Ising model on the hcp lattice, with J₁, J₁′, J₂, J₄, J₄′ and J₅

The infinite hcp lattice consists of the integer points (x, y, z) with x − y ≡ 0 mod 3 for even z and x − y ≡ 1 mod 3 for odd z, with metric R² = x² + xy + y² + 2z². Each site has a spin σ = ±1, and H = Σ J σᵢσⱼ, counting each pair once, with couplings labelled by symmetry class.

class | R² | example | pairs per site
1 | 3 | (0,0,0) to (1,1,0), Δz = 0 | 3
1′ | 3 | (0,0,0) to (1,0,1), Δz = ±1 | 3
2 | 6 | (0,0,0) to (0,2,1) | 3
4 | 9 | (0,0,0) to (2,1,1), Δz = ±1 | 6
4′ | 9 | (0,0,0) to (3,0,0), Δz = 0 | 3
5 | 11 | (0,0,0) to (1,1,2) | 6

Bound the ground-state energy per site, E₀, for (J₁, J₁′, J₂, J₄, J₄′, J₅) = (8, −8, −2, 1, 3, −1), (4, −4, 2, 1, −1, −2), (6, 3, 2, −1, 2, −1) and (5, 3, −2, 2, 5, −3).

With spatial averages C = ⟨σᵢσⱼ⟩, the energy per site is E = 3J₁C₁ + 3J₁′C₁′ + 3J₂C₂ + 6J₄C₄ + 3J₄′C₄′ + 6J₅C₅. An inequality that holds in every state of a small cluster can be averaged over all the cluster's symmetry images. That makes it a linear constraint on these moments in any configuration, periodic or not. Below, a, b, c, … are the values on a cluster's sites, in order, and brackets give the classes of their pairs. Each step adds a constraint that the last optimum violates, and minimizes E again. The steps were picked from a wider search, with the final certificate known.

For (8, −8, −2, 1, 3, −1), E = 24C₁ − 24C₁′ − 6C₂ + 6C₄ + 9C₄′ − 6C₅. Term by term, E ≥ −75 at the moments (C₁, C₁′, C₂, C₄, C₄′, C₅) = (−1, 1, 1, −1, −1, 1).
On the equilateral triangle a (0,0,0), b (1,1,0), c (1,0,1) [ab in class 1; ac, bc in 1′], ⟨(a+b−c)²⟩ = 3 + 2C₁ − 4C₁′ ≥ 1, as the sum is odd, so L₁ = 1 + C₁ − 2C₁′ ≥ 0. It was −2 at the last optimum; now linear programming gives E ≥ −51 at (−1, 0, 1, −1, −1, 1).
On the equilateral triangle a (0,0,0), b (1,1,0), c (−1,2,0) [all pairs in class 1], (a+b+c)² ≥ 1 gives L₂ = 1 + 3C₁ ≥ 0. It was −2; now E ≥ −43 at (−1/3, 1/3, 1, −1, −1, 1).
On (1,0,−1), (0,0,0), (2,1,1) [ab in 1′; bc in 4; ac in 5], (b+c−a)² ≥ 1 gives L₃ = 1 − C₁′ + C₄ − C₅ ≥ 0. It was −4/3; now E ≥ −35 at (−1/3, 1/3, 1, −1, −1, −1/3).
On (0,0,0), (3,0,0), (0,3,0) [all pairs in class 4′], (a+b+c)² ≥ 1 gives L₄ = 1 + 3C₄′ ≥ 0. It was −2; now E ≥ −29 at (−1/3, 1/3, 1, −1, −1/3, −1/3).
On (0,0,0), (1,1,0), (0,2,1) [ab in 1; bc in 1′; ac in 2], (a+b−c)² ≥ 1 gives L₅ = 1 + C₁ − C₁′ − C₂ ≥ 0. It was −2/3; now E ≥ −25 at (−1/3, 1/3, 1/3, −1, −1/3, −1/3).
On (0,0,0), (−1,2,0), (2,1,1) [ab in 1; ac, bc in 4], (a+b+c)² ≥ 1 gives L₆ = 1 + C₁ + 2C₄ ≥ 0. It was −4/3, but (−1/3, 1/3, 1/3, −1/3, −1/3, 1/3) still reaches −25.
On a (0,2,−1), b (2,−1,0), c (0,0,0), d (3,0,0), e (1,0,1) [bc, bd in 1; be, ce in 1′; ac, de in 2; ab, ad in 4; cd in 4′; ae in 5], ⟨(a+b+c+d−e)²⟩ = 5 + 4C₁ − 4C₁′ + 4C₄ + 2C₄′ − 2C₅ ≥ 1, so L₇ = 2 + 2C₁ − 2C₁′ + 2C₄ + C₄′ − C₅ ≥ 0. It was −2/3, but (−1/3, 1/3, 1/3, 1/3, −1/3, 1) still reaches −25.
On (0,0,0), (−1,2,0), (1,1,2) [ab in 1; ac, bc in 5], (a+b−c)² ≥ 1 gives L₈ = 1 + C₁ − 2C₅ ≥ 0. It was −4/3; now E ≥ −23 at (−1/3, 1/3, 1/3, 0, −1/3, 1/3).
On a (0,0,0), b (1,1,0), c (−1,2,0), d (0,3,0), e (1,0,1), f (−1,1,1), g (0,2,1) [ab, ac, bc, bd, cd, ef, eg, fg in 1; ae, af, be, bg, cf, cg, dg in 1′; ag, bf, ce in 2; de, df in 4; ad in 4′], ⟨(a+b+c+d−e−f−g)²⟩ = 7 + 16C₁ − 14C₁′ − 6C₂ − 4C₄ + 2C₄′ ≥ 1, so L₉ = 3 + 8C₁ − 7C₁′ − 3C₂ − 2C₄ + C₄′ ≥ 0. It was −10/3; now E ≥ −17 at (−1/15, 7/15, −1/3, −1/15, −1/3, 7/15).
The certificate is E + 17 = 2L₃ + L₄ + 4L₇ + 2L₉, in which no term is negative. From above, a search of periodic cells suggests σ = −1 only where x + y ≡ 0, 1, 2 mod 6 (12-site cell). Per cell 16 of 36, 8 of 36, 16 of 36, 48 of 72, 24 of 36 and 32 of 72 pairs are antiparallel, and the moments are (1/9, 5/9, 1/9, −1/3, −1/3, 1/9), so E₀ = −17.
Relative to the ordering energy (a uniformly random configuration’s energy minus this one’s), 17, the gap went 341%, 200%, 153%, 106%, 71%, 47%, 47%, 47%, 35%, 0, and dropping one constraint reopens it to 10% (L₃), 12% (L₄), 16% (L₇) or 35% (L₉). The simpler choice of σ = −1 only where 2x + 2y + z ≡ 0, 3 mod 4 (4-site cell) has moments (−1/3, 0, 0, 0, −1/3, 1/3), so the certificate's nonzero terms are L₃ = 2/3 and L₇ = 2/3, and it lies 2·(2/3) + 4·(2/3) = 4 above the lower bound.

For (4, −4, 2, 1, −1, −2), E = 12C₁ − 12C₁′ + 6C₂ + 6C₄ − 3C₄′ − 12C₅. With L₁ to L₉, E ≥ −23 at (−1/3, 1/3, −1, −1/3, 1, 1/3).
On (0,0,0), (3,0,0), (1,0,1) [ac in 1′; bc in 2; ab in 4′], (b+c−a)² ≥ 1 gives L₁₀ = 1 − C₁′ + C₂ − C₄′ ≥ 0. It was −4/3; now E ≥ −17 at (−1/3, 1/3, −1, 0, −1/3, 1/3).
On (0,2,−1), (0,0,0), (1,0,1) [bc in 1′; ab in 2; ac in 5], (a+b−c)² ≥ 1 gives L₁₁ = 1 − C₁′ + C₂ − C₅ ≥ 0. It was −2/3, but (−1/3, 1/3, −1/3, −1/3, 1/3, 1/3) still reaches −17.
On a (0,2,−1), b (0,0,0), c (0,3,0), d (1,0,1), e (−1,1,1) [de in 1; ac, bd, be in 1′; ab in 2; cd, ce in 4; bc in 4′; ad, ae in 5], ⟨(c+d+e−a−b)²⟩ = 5 + 2C₁ − 6C₁′ + 2C₂ + 4C₄ − 2C₄′ − 4C₅ ≥ 1, so L₁₂ = 2 + C₁ − 3C₁′ + C₂ + 2C₄ − C₄′ − 2C₅ ≥ 0. It was −4/3; now E ≥ −13 at (−1/3, 2/9, −4/9, −1/9, −1/3, 1/3).
On a (2,−1,0), b (0,0,0), c (1,1,0), d (−1,2,0), e (0,−1,1), f (1,0,1), g (−1,1,1), k (2,1,1), l (0,2,1), m (0,0,2), o (1,1,2), add these lines, whose means follow the arrows:
  ab + ac + bc + bd + cd + ef + eg + fg + fk + fl + kl → 11C₁
  af − (bg + cl + fm + fo + gm + lo) − 2(em + ko) → −9C₁′
  ae + ak + df + go + lm → 5C₂
  bk + ce + de + dk → 4C₄
  ad − (el + gk) → −C₄′
  −(am + ao + bo + cm + dm + do) → −6C₅
Over 2¹¹ states the least sum is −8, so L₁₃ = 8 + 11C₁ − 9C₁′ + 5C₂ + 4C₄ − C₄′ − 6C₅ ≥ 0. It was −2; now E ≥ −12 at (−1/3, 1/6, −1/6, 1/6, 2/3, 1/3).
On a (1,0,−1), b (0,0,0), c (3,0,0), d (2,1,1), e (0,2,1) [de in 1; ab, cd in 1′; ac, be in 2; bd, ce in 4; bc in 4′; ad, ae in 5], ⟨(b+d+e−a−c)²⟩ = 5 + 2C₁ − 4C₁′ + 4C₂ − 2C₄′ − 4C₅ ≥ 1, so L₁₄ = 2 + C₁ − 2C₁′ + 2C₂ − C₄′ − 2C₅ ≥ 0. It was −1/3; now E ≥ −59/5 at (−1/3, 7/45, −1/9, 1/45, 7/15, 1/3).
The certificate is E + 59/5 = (2/5)L₂ + (9/5)L₈ + (9/5)L₁₂ + (3/5)L₁₃ + (3/5)L₁₄. Take σ = −1 only where 2x − z ≡ 0, 1, 3, 4, 7 mod 10 (10-site cell). Per cell 20 of 30, 14 of 30, 18 of 30, 32 of 60, 8 of 30 and 20 of 60 pairs are antiparallel, and the moments are (−1/3, 1/15, −1/5, −1/15, 7/15, 1/3), so E₀ = −59/5.
Relative to the ordering energy, 59/5, the gap went 95%, 44%, 44%, 10%, 1.7%, 0, and dropping one constraint reopens it to 1.7% (L₂), 20% (L₈), 17% (L₁₂), 10% (L₁₃) or 1.7% (L₁₄). The simpler choice of σ = −1 only where 2x − z ≡ 0, 3, 5 mod 6 (6-site cell) has moments (−1/3, −1/9, −1/9, −1/9, 1, 1/3), so the certificate's nonzero term is L₁₃ = 4/3, and it lies (3/5)·(4/3) = 4/5 above the lower bound.

For (6, 3, 2, −1, 2, −1), E = 18C₁ + 9C₁′ + 6C₂ − 6C₄ + 6C₄′ − 6C₅. With L₁ to L₁₄, E ≥ −31 at (−1/3, −1, −1, 1, −1/3, 1/3).
On a (2,1,−1), b (0,0,0), c (−1,2,0), d (1,0,1), e (0,2,1) [bc, de in 1; bd, ce in 1′; be, cd in 2; ab, ac in 4; ad, ae in 5], ⟨(b+c+d+e−a)²⟩ = 5 + 4C₁ + 4C₁′ + 4C₂ − 4C₄ − 4C₅ ≥ 1, so L₁₅ = 1 + C₁ + C₁′ + C₂ − C₄ − C₅ ≥ 0. It was −8/3; now E ≥ −15 at (−1/3, −1, −1, −1/3, −1/3, −1).
On a (0,0,0), b (1,1,0), c (−1,2,0), d (1,0,1), e (0,2,1) [ab, ac, bc, de in 1; ad, bd, be, ce in 1′; ae, cd in 2], ⟨(a+b+c+d+e)²⟩ = 5 + 8C₁ + 8C₁′ + 4C₂ ≥ 1, so L₁₆ = 1 + 2C₁ + 2C₁′ + C₂ ≥ 0. It was −8/3; now E ≥ −14 at (−1/3, −2/3, 1, 5/6, −1/3, 1/6).
On a (2,−1,0), b (0,0,0), c (3,0,0), d (1,1,0), e (−1,2,0), f (2,2,0), g (0,3,0), k (1,0,1), l (2,1,1), m (0,2,1), add:
  2(ab + ac + ad + bd + be + cd + cf + de + df + dg + eg + fg) → 24C₁
  ak + bk + cl + em + fl + gm → 6C₁′
  −(am + bl + cm + el + fk + gk) → −6C₄
  ae + af + bc + bg + cg + ef → 6C₄′
Over 2¹⁰ states the least sum is −10, so L₁₇ = 5 + 12C₁ + 3C₁′ − 3C₄ + 3C₄′ ≥ 0. It was −9/2; now E ≥ −12 at (−1/3, 0, −1/3, 0, −1/3, 1/3).
On a (1,0,−1), b (0,2,−1), c (2,−1,0), d (0,0,0), e (3,0,0), f (1,1,0), g (−1,2,0), k (2,2,0), l (0,3,0), m (1,0,1), o (−1,1,1), p (2,1,1), r (0,2,1), add:
  2(df + dg + fg + mo + mp + or + pr) + ab + cd + ce + cf + ef + fk + fl + gl + kl + mr − 2ek → 22C₁
  2(ad + bg + fm + fr) + ac + bl + cm + dm + fp + gr + lr − (do + go) → 13C₁′
  2(ae + bk + em + kr) + ag + bd + fo → 11C₂
  −(ak + be + dp + er + gp + km) → −6C₄
  3op + 2(de + gk) + cg + dl → 9C₄′
  −2(ao + ap + ar + bm + bo + bp) → −12C₅
Over 2¹³ states the least sum is −15, so L₁₈ = 15 + 22C₁ + 13C₁′ + 11C₂ − 6C₄ + 9C₄′ − 12C₅ ≥ 0. It was −3; now E ≥ −11 at (−1/3, 1/3, −1, 1/3, −1/3, −1/3).
The certificate is E + 11 = (1/3)L₄ + 2L₁₅ + (1/3)L₁₆ + (2/3)L₁₇ + (1/3)L₁₈. Take σ = −1 only where x + y + z ≡ 0 mod 2 (4-site cell). Per cell 8 of 12, 4 of 12, 12 of 12, 8 of 24, 8 of 12 and 16 of 24 pairs are antiparallel, which matches the optimum, so E₀ = −11.
Relative to the ordering energy, 11, the gap went 182%, 36%, 27%, 9.1%, 0, and dropping one constraint reopens it to 6.1% (L₄), 9.1% (L₁₅), 5.9% (L₁₆), 27% (L₁₇) or 9.1% (L₁₈). For general couplings the multipliers are J₁ − 4J₁′ + 6J₂ + 6J₅ on L₂, (10J₂ + 3J₄′ + 14J₅ − 5J₁′ − 4J₄)/3 on L₄, 8J₂ + 10J₅ − 4J₁′ − 8J₄ on L₁₅, (J₁′ + 7J₂ + 2J₄ + 14J₅)/3 on L₁₆, (2J₁′ − 4J₂ − 2J₄ − 2J₅)/3 on L₁₇ and (J₁′ − 2J₂ + 2J₄ − 4J₅)/3 on L₁₈. Varying J₁′ alone, the proof holds for 2 ≤ J₁′ ≤ 3.

For (5, 3, −2, 2, 5, −3), E = 15C₁ + 9C₁′ − 6C₂ + 12C₄ + 15C₄′ − 18C₅. With L₁ to L₁₈, E ≥ −35 at (0, −1, 1, −1/2, −1/3, 1/2).
On the sites of L₁₁, (b+c−a)² ≥ 1 gives L₁₉ = 1 + C₁′ − C₂ − C₅ ≥ 0. It was −3/2; now E ≥ −25 at (−1/3, −1/3, 1/3, −1/3, −1/3, 1/3).
On a (0,0,0), b (1,1,0), c (0,3,0), d (1,0,1), e (−1,2,2) [ab, bc in 1; ad, bd in 1′; de in 2; cd in 4; ac in 4′; ae, be, ce in 5], ⟨(a+b+c+d−e)²⟩ = 5 + 4C₁ + 4C₁′ − 2C₂ + 2C₄ + 2C₄′ − 6C₅ ≥ 1, so L₂₀ = 2 + 2C₁ + 2C₁′ − C₂ + C₄ + C₄′ − 3C₅ ≥ 0. It was −4/3; now E ≥ −205/11 at (1/33, 7/33, 9/11, −17/33, −1/3, 3/11).
On the sites of L₁₅, ⟨(a+b+c−d−e)²⟩ = 5 + 4C₁ − 4C₁′ − 4C₂ + 4C₄ − 4C₅ ≥ 1, so L₂₁ = 1 + C₁ − C₁′ − C₂ + C₄ − C₅ ≥ 0. It was −26/33; now E ≥ −347/19 at (−1/19, 5/57, −1/19, −9/19, −1/3, 25/57).
On a (1,0,−1), b (2,1,−1), c (0,2,−1), d (2,−1,0), e (0,0,0), f (3,0,0), g (−1,2,0), k (2,2,0), l (0,3,0), m (3,−1,1), o (1,0,1), p (−1,1,1), r (2,1,1), s (0,2,1), t (1,3,1), u (1,1,2), add:
  6(or + os + rs) + 3(mo + mr + op + ps + rt + st) + 2(df + eg + kl) → 42C₁
  3(dm + ep + fm + gp + kt + lt) + do + eo + fr + gs + kr + ls − 2(ou + ru + su) → 18C₁′
  −(af + ag + bd + bl + ce + ck) − 2(mu + pu + tu) → −12C₂
  3(ds + er + fs + gr + ko + lo) + 2(ak + al + be + bg + cd + cf + dp + em + ft + gt + km + lp) → 42C₄
  4(ms + ot + pr) + 2(dg + dk + ef + el + fl + gk) → 24C₄′
  −(am + ap + bm + bt + cp + ct) − 2(du + eu + fu + gu + ku + lu) − 4(ar + as + bo + bs + co + cr) → −42C₅
Over 2¹⁶ states the least sum is −40, so L₂₂ = 20 + 21C₁ + 9C₁′ − 6C₂ + 21C₄ + 12C₄′ − 21C₅ ≥ 0. It was −60/19; now E ≥ −17 at (−1/3, −1/3, 1, −1/3, −1/3, −1/3).
The certificate is E + 17 = (12/5)L₄ + 3L₂₀ + (3/5)L₂₁ + (2/5)L₂₂. Take σ = −1 only where x + y ≡ 0 mod 2 (4-site cell, B19 order). Per cell 8 of 12, 8 of 12, 0 of 12, 16 of 24, 8 of 12 and 16 of 24 pairs are antiparallel, which matches the optimum, so E₀ = −17.
Relative to the ordering energy, 17, the gap went 106%, 47%, 9.6%, 7.4%, 0, and dropping one constraint reopens it to 28% (L₄), 13% (L₂₀), 2.6% (L₂₁) or 7.4% (L₂₂). For general couplings the multipliers are J₁ − J₄ + J₅ on L₂, (3J₁′ − 10J₂ + 5J₄′ + 14J₅)/5 on L₄, 3J₁′ − 6J₂ + 3J₄ + 9J₅ on L₆, 3J₁′ − 6J₂ + 6J₅ on L₂₀, (6J₅ − 3J₁′ − 15J₂)/5 on L₂₁ and (5J₂ − 2J₁′ − 6J₅)/5 on L₂₂. Varying J₂ alone, the proof holds for −12/5 ≤ J₂ ≤ −2.

The searches whose results were kept took 1 s.